Weighted cluster bounds for the spinless t–V model on the triangular tube at n = 1/2

Spinless fermions move on an infinite one-dimensional lattice with sites A, B and C in each cell. Each cell's bonds, with the far end's cell offset in brackets, are of two types:
  α (legs): A–A(1), B–B(1), C–C(1), with t = 1
  β (rungs): A–B, A–C, B–C, with t = 2
Each site has four bonds.

  H = Σ_bonds [−t T_ij + V q_i q_j],

with T_ij = c†_i c_j + h.c. and q_i = n_i − ½. Here V = −0.5. There are n = 1/2 fermions per site, or 3/2 per cell, and e is the ground-state energy per site. How well do clusters of 2 to 14 sites bound e from below?

Bounds are rounded outwards (lower ones down, upper ones up). Unless stated otherwise, gaps and percentages come from the printed numbers.

Single bonds. First write H as a sum of two-site operators h.
  α, 3 per cell: h = −T_12 − 0.5 q_1 q_2. With N = 0 to 2 fermions the lowest levels are −0.125, −0.875 and −0.125.
  β, 3 per cell: h = −2 T_12 − 0.5 q_1 q_2. The levels are −0.125, −1.875 and −0.125.
The minima add, so e ≥ [3 × (−0.875) + 3 × (−1.875)]/3 = −2.7500.

Upper bounds come from trial states. Uncorrelated sites, filled at random, have energy 0. A Hartree–Fock state with about equal densities on all sites gives e ≤ −1.2575. Matrix-product states of bond dimension 16, 40 and 100 give e ≤ −1.2561, −1.2592 and −1.2597. A gap is the distance from a lower bound to −1.2597, relative to the energy 1.2597 gained over the uncorrelated sites.

Anderson's clusters. Averaging a ground state over the lattice's symmetries keeps its energy and gives equivalent terms equal means. All sites are equivalent. So if a cluster operator h has the same total coefficient, for each type of term, as one cell of H − μ Σ q_i, then 3e = ⟨h⟩, which is at least the lowest level λ of h over all sectors of particle number. Each bound has its own best μ, and a cluster's means refer to a mixture of the lowest states of h with the right density. The table gives the lower bound on e when each total is shared equally, and when the shares are optimized. Sites are named by position, so B1 is site B of cell 1.
row | sites | shape | bonds | largest sector | equal weights | optimized | gap | seconds
(a) | A0 B0 A1 | path | 1α 1β | 3 | −2.1146 | −2.1146 | 68% | <0.1
(b) | A0 B0 C0 A1 | triangle, one dangling site | 1α 3β | 6 | −1.7932 | −1.5578 | 24% | <0.1
(c) | A0 B0 C0 A1 B1 | triangle, 4-ring | 2α 4β | 10 | −1.5219 | −1.4395 | 14% | <0.1
(d) | A0 A1 B1 C1 A2 | triangle, two dangling sites | 2α 3β | 10 | −1.6058 | −1.4406 | 14% | <0.1
(e) | A0 B0 C0 A1 B1 C1 | two triangles, three 4-rings | 3α 6β | 20 | −1.3009 | −1.3009 | 3.3% | <0.1
(f) | A0 B0 A1 B1 C1 A2 | triangle, 4-ring, one dangling site | 3α 4β | 20 | −1.6101 | −1.4387 | 14% | 0.1
(g) | A0 B0 C0 A1 B1 C1 A2 | two triangles, three 4-rings, one dangling site | 4α 6β | 35 | −1.3718 | −1.2976 | 3.0% | 0.1
(h) | A0 B0 A1 B1 C1 A2 B2 | triangle, two 4-rings | 4α 5β | 35 | −1.5624 | −1.3756 | 9.2% | <0.1
(i) | A0 B0 C0 A1 B1 C1 A2 B2 | two triangles, four 4-rings | 5α 7β | 70 | −1.3984 | −1.2958 | 2.9% | 0.2
(j) | A0 B0 C0 A1 B1 C1 A2 B2 C2 | three triangles, six 4-rings | 6α 9β | 126 | −1.3121 | −1.2937 | 2.7% | 0.1
(k) | A0 B0 C0 A1 B1 C1 A2 B2 C2 A3 | three triangles, six 4-rings, one dangling site | 7α 9β | 252 | −1.3341 | −1.2916 | 2.5% | 0.6
(l) | A0 B0 C0 A1 B1 C1 A2 B2 C2 A3 B3 C3 | four triangles, nine 4-rings | 9α 12β | 924 | −1.3144 | −1.2904 | 2.4% | 0.6
(m) | A0 B0 C0 A1 B1 C1 A2 B2 C2 A3 B3 C3 A4 B4 | four triangles, ten 4-rings | 11α 13β | 3432 | −1.3413 | −1.2812 | 1.7% | 6
With equal weights (f), (g), (h), (i), (j), (k), (l) and (m) each lose to some smaller cluster. Optimized, (g) with 7 sites beats every equal-weight row.

Number the sites as listed, from 1. Row (b) has bonds α 14, β 12 13 23. Its optimized weights, at μ = 0.36, round to
  h = −3 T_14 − 5.23(T_12 + T_13)/2 − 0.77 T_23 − 1.5 q_1 q_4 − 1.9(q_1 q_2 + q_1 q_3)/2 + 0.4 q_2 q_3 − 0.33 q_1 − 1.69(q_2 + q_3)/2 + 0.94 q_4.
With 0, 1, 2, … fermions the lowest levels are about −0.21, −4.676, −4.676, −4.673, −1.29. The proved minimum gives e ≥ −4.6764/3 = −1.5588. A separate certificate, not shown, has less rounded coefficients, and its own minimum over all particle numbers gives −1.5578.

Row (c) has bonds α 14 25, β 12 13 23 45. Its optimized weights, at μ = 0.87, round to
  h = −3(T_14 + T_25)/2 − 2.39 T_12 − 2.45(T_13 + T_23)/2 − 1.16 T_45 − 1.5(q_1 q_4 + q_2 q_5)/2 − 0.44 q_1 q_2 − 1.25(q_1 q_3 + q_2 q_3)/2 + 0.19 q_4 q_5 − 1.94(q_1 + q_2)/2 − 0.87 q_3 + 0.2(q_4 + q_5)/2.
The levels are about 0.55, −3.41, −4.320, −4.317, −4.319, −2.06. The proved minimum gives e ≥ −4.3198/3 ≥ −1.4400. A separate certificate with less rounded coefficients gives −1.4395.

Row (f) has bonds α 13 24 36, β 12 34 35 45. Its optimized weights, at μ = 0.73, round to
  h = −1.47 T_13 − 0.71 T_24 − 0.82 T_36 − 0.78 T_12 − 2.53 T_34 − 1.71 T_35 − 0.98 T_45 − 0.62 q_1 q_3 − 0.28 q_2 q_4 − 0.6 q_3 q_6 + 0.14 q_1 q_2 − 0.66 q_3 q_4 − 0.59 q_3 q_5 − 0.39 q_4 q_5 + 0.08 q_1 + 0.08 q_2 − 0.81 q_3 − 0.81 q_4 − 0.98 q_5 + 0.25 q_6.
The levels are about 0.34, −3.57, −4.318, −4.316, −4.318, −3.87, −1.85. The proved minimum gives e ≥ −4.3180/3 ≥ −1.4394. A separate certificate with less rounded coefficients gives −1.4387.

Row (j) has bonds α 14 25 36 47 58 69, β 12 13 23 45 46 56 78 79 89. In its certificate, at μ = 0.08, h is the sum over rows of the coefficient times the average of the operators.
operators | equal share | mean at equal shares (uncertified) | optimized coefficient, rounded
T_ij on β bonds, total −6:
  T_12, T_13, T_23, T_78, T_79, T_89 | 2/3 | 0.54 | −1.52
  T_45, T_46, T_56 | 1/3 | 0.42 | −4.48
q_i q_j on β bonds, total −1.5:
  q_1 q_2, q_1 q_3, q_2 q_3, q_7 q_8, q_7 q_9, q_8 q_9 | 2/3 | −0.06 | −0.48
  q_4 q_5, q_4 q_6, q_5 q_6 | 1/3 | −0.02 | −1.02
q_i, total −0.24:
  q_1, q_2, q_3, q_7, q_8, q_9 | 2/3 | −0.04 | 1.22
  q_4, q_5, q_6 | 1/3 | 0.08 | −1.46
The terms that leave no choice add −3(T_14 + T_25 + T_36 + T_47 + T_58 + T_69)/6 − 1.5(q_1 q_4 + q_2 q_5 + q_3 q_6 + q_4 q_7 + q_5 q_8 + q_6 q_9)/6.
The levels are about −0.63, −3.68, −3.862, −3.882, −3.857, −3.881, −3.47, −3.09, −1.92, −0.87. The proved minimum gives e ≥ −3.8823/3 = −1.2941. A separate certificate with less rounded coefficients gives −1.2937. Equal weights let ⟨q_4⟩ exceed ⟨q_1⟩ by 0.12, and the optimum brings both to about 0.00.

Reweighting (j) gains 0.0184, or 35% of its gap at equal weights. By the unrounded bounds of separate runs, reweighting only T_ij gives 98% of that gain, only q_i gives 98% and only q_i q_j gives 68%. Reweighting all but T_ij gives 99%, all but q_i gives over 99% and all but q_i q_j gives 98%.

The gap 0.0340 of (j) splits among the terms of H by the difference of their uncertified means:
term | coefficient per site | mean in the bound | in the best trial state | part of the gap
T_ij on α bonds | −1 | 0.3324 | 0.2987 | 0.034
T_ij on β bonds | −2 | 0.49949 | 0.49947 | 0.00004
q_i q_j on α bonds | −0.5 | −0.0230 | −0.0169 | −0.003
q_i q_j on β bonds | −0.5 | −0.0524 | −0.0589 | 0.003

Result: −1.2812 ≤ e ≤ −1.2597, a gap of 1.7%. The lower bound comes from row (m), by a separate certificate that is not shown.